Squares of differential operators for a quartic dispersion

(a) On the line, with p = −i d/dx, let H = p⁴ − (1/2)p² + 6x⁴ + 4x². Enclose E₀, the infimum of ⟨H⟩.
(b) As in (a), with H = p⁴ − 2p² + 6x⁴ + 4x².

Bounds are rounded outwards (lower ones down, upper ones up). Gaps and percentages come from the rounded numbers as printed.

(a) H is real, so take ψ real. Products are reduced by parts: ∫fψψ′ = −½∫f′ψ², ∫fψ′ψ″ = −½∫f′ψ′² and ∫fψψ″ = ∫(½f″ψ² − fψ′²).

The squares
  ‖ψ″ + ψ‖² = ⟨p⁴ − 2p² + 1⟩
  6‖x²ψ − (1/6)ψ‖² = ⟨6x⁴ − 2x² + 1/6⟩
  (3/2)‖ψ′ + 2xψ‖² = ⟨(3/2)p² + 6x² − 3⟩
add up to ⟨H − 11/6⟩, so E₀ ≥ 11/6 > 1.83.

Mixing xψ′ into the squares does better:
  ‖ψ″ + (39/16)x²ψ + (35/16)xψ′ + (21/16)ψ‖² = ⟨p⁴ − (23/256)px²p − (77/16)p² + (1521/256)x⁴ − (2457/256)x² + 477/128⟩
  (15/256)‖x²ψ + (11/15)xψ′ − (1/5)ψ‖² = ⟨(121/3840)px²p + (15/256)x⁴ − (39/256)x² + 7/640⟩
  (7/120)‖xψ′ + (3/14)ψ‖² = ⟨(7/120)px²p − 11/1120⟩
  (69/16)‖ψ′ + (41/23)xψ‖² = ⟨(69/16)p² + (5043/368)x² − 123/16⟩
  (17/368)‖xψ‖² = ⟨(17/368)x²⟩
These add up to ⟨H − 887/224⟩, so E₀ ≥ 887/224 > 3.95.

The state e^(−5x²/6) has ⟨p⁴⟩ = 25/12, ⟨p²⟩ = 5/6, ⟨x⁴⟩ = 27/100 and ⟨x²⟩ = 3/10, so E₀ ≤ 25/12 − 5/12 + 81/50 + 6/5 = 673/150 < 4.49.

The state (1 − x²/4)e^(−5x²/8) has ⟨p⁴⟩ = 13425/5312, ⟨p²⟩ = 635/664, ⟨x⁴⟩ = 84/415 and ⟨x²⟩ = 22/83, so E₀ ≤ 13425/5312 − 635/1328 + 504/415 + 88/83 < 4.33.

So 3.95 ≤ E₀ ≤ 4.33, a gap of 8.9% of the height above the least value of H's Weyl symbol (4.28). Numerically (uncertified) E₀ ≈ 4.219. On the same scale the lower bounds 1.83 and 3.95 miss it by 56% and 6.3%, and the upper bounds 4.49 and 4.33 by 6.3% and 2.6%.

(b) The squares
  ‖ψ″ + (4/3)ψ‖² = ⟨p⁴ − (8/3)p² + 16/9⟩
  6‖x²ψ − (1/6)ψ‖² = ⟨6x⁴ − 2x² + 1/6⟩
  (2/3)‖ψ′ + 3xψ‖² = ⟨(2/3)p² + 6x² − 2⟩
add up to ⟨H − 1/18⟩, so E₀ ≥ 1/18 > 0.05.

Mixing xψ′ into the squares does better:
  ‖ψ″ + (61/25)x²ψ + (11/5)xψ′ + (38/25)ψ‖² = ⟨p⁴ − (1/25)px²p − (131/25)p² + (3721/625)x⁴ − (5429/625)x² + 2404/625⟩
  (29/625)‖x²ψ + (20/29)xψ′ − (18/29)ψ‖² = ⟨(16/725)px²p + (29/625)x⁴ − (96/625)x² + 684/18125⟩
  (13/725)‖xψ′ − (3/13)ψ‖² = ⟨(13/725)px²p + 48/9425⟩
  (81/25)‖ψ′ + (161/81)xψ‖² = ⟨(81/25)p² + (25921/2025)x² − 161/25⟩
  (16/405)‖xψ‖² = ⟨(16/405)x²⟩
These add up to ⟨H − 829/325⟩, so E₀ ≥ 829/325 > 2.55.

The state e^(−x²) has ⟨p⁴⟩ = 3, ⟨p²⟩ = 1, ⟨x⁴⟩ = 3/16 and ⟨x²⟩ = 1/4, so E₀ ≤ 3 − 2 + 9/8 + 1 = 25/8 < 3.13.

The state (1 − x²/4)e^(−5x²/8) has ⟨p⁴⟩ = 13425/5312, ⟨p²⟩ = 635/664, ⟨x⁴⟩ = 84/415 and ⟨x²⟩ = 22/83, so E₀ ≤ 13425/5312 − 635/332 + 504/415 + 88/83 = 76741/26560 < 2.89.

So 2.55 ≤ E₀ ≤ 2.89, a gap of 8.9% of the height above the least value of H's Weyl symbol (3.81). Numerically (uncertified) E₀ ≈ 2.807. On the same scale the lower bounds 0.05 and 2.55 miss it by 72% and 6.7%, and the upper bounds 3.13 and 2.89 by 8.5% and 2.2%.